The best order of 6 unequal parallel dipoles in a quartic well

6 classical particles move on the x axis: 5 of kind A (moment q = 2, trap energy 0.5x⁴) and 1 of kind B (moment q = 3, trap energy 0.75x⁴). A pair at distance r adds qq′/r³. Find the order in the ground state, and enclose its energy E₀.

Bounds, including the cost of other orders, are rounded outwards (lower ones down, upper ones up), and the closest rival's energy down and its slack up. Percentages come from the printed bounds.

In a fixed order each pair energy is convex in x′ − x, so it lies above its tangent at trial positions, a constant force 3qq′/r⁴. The particles then decouple. With G the net force on one from the others, minimizing qx⁴/4 − Gx gives E ≥ E_trial − Σ [qx⁴/4 − Gx + ¾(G⁴/q)^(1/3)] for that whole order. Take AAABAA at −2.232, −1.356, −0.509, 0.425, 1.356, 2.233. For each later particle, a row gives the distance, the pair energy and the force on that particle.
A₁ | 0.876, 5.95042, 20.378 | 1.723, 0.782, 1.362 | 2.657, 0.31987, 0.361 | 3.588, 0.0866, 0.072 | 4.465, 0.04494, 0.03
A₂ | 0.847, 6.58279, 23.316 | 1.781, 1.06209, 1.789 | 2.712, 0.20054, 0.222 | 3.589, 0.08652, 0.072
A₃ | 0.934, 7.36395, 23.653 | 1.865, 0.61663, 0.992 | 2.742, 0.19402, 0.212
B₄ | 0.931, 7.43536, 23.959 | 1.808, 1.01521, 1.685
A₅ | 0.877, 5.93009, 20.285
particle | G | qx³ | slack
A₁ | −22.203 | −22.239 | 2.2×10⁻⁵
A₂ | −5.021 | −4.987 | 5.3×10⁻⁵
A₃ | −0.179 | −0.264 | 0.0025
B₄ | 0.159 | 0.23 | 0.0017
A₅ | 4.96 | 4.987 | 3.2×10⁻⁵
A₆ | 22.284 | 22.269 | 3.9×10⁻⁶
The rows' pair energies sum to 7.18383 + 7.93194 + 8.1746 + 8.45057 + 5.93009, and the trap adds 28.27980. The minimum for AAABAA is therefore in [65.9465, 65.9509].

trial for AAABAA | lower | upper | gap/E₀
equal spacing 0.9 from −2.25, matched to the equilibrium | 56.8 | 66.3 | 14%
equilibrium rounded to 0.1 | −5 | 68 | 111%
equilibrium rounded to 0.01 | 65.39 | 65.97 | 0.88%
equilibrium rounded to 0.001 | 65.9465 | 65.9509 | 0.0067%

The closest rival, AAAABA, taken at −2.239, −1.365, −0.523, 0.323, 1.252, 2.219, has the unbalanced forces 0.069, −0.157, 0.093, 0.02, 0.011, −0.023, so it can't go below its energy less its slack, 66.0498 − 0.0044 = 66.0454. Certifying all 3 orders (up to reflection) at their equilibria, in interval arithmetic, took under 0.01 s.
rank | order | spacings | E, at least
1 | AAABAA | 0.88, 0.85, 0.93, 0.93, 0.88 | 65.95078
2 | AAAABA | 0.87, 0.84, 0.85, 0.93, 0.97 | 66.0497
3 | AAAAAB | 0.87, 0.84, 0.84, 0.84, 0.93 | 67.77
The first equilibrium's energy is at most 65.95079. So 65.95078 ≤ E₀ ≤ 65.95079, and the ground state is AAABAA. Any inequivalent order costs at least 0.098 more, about 0.15% of E₀.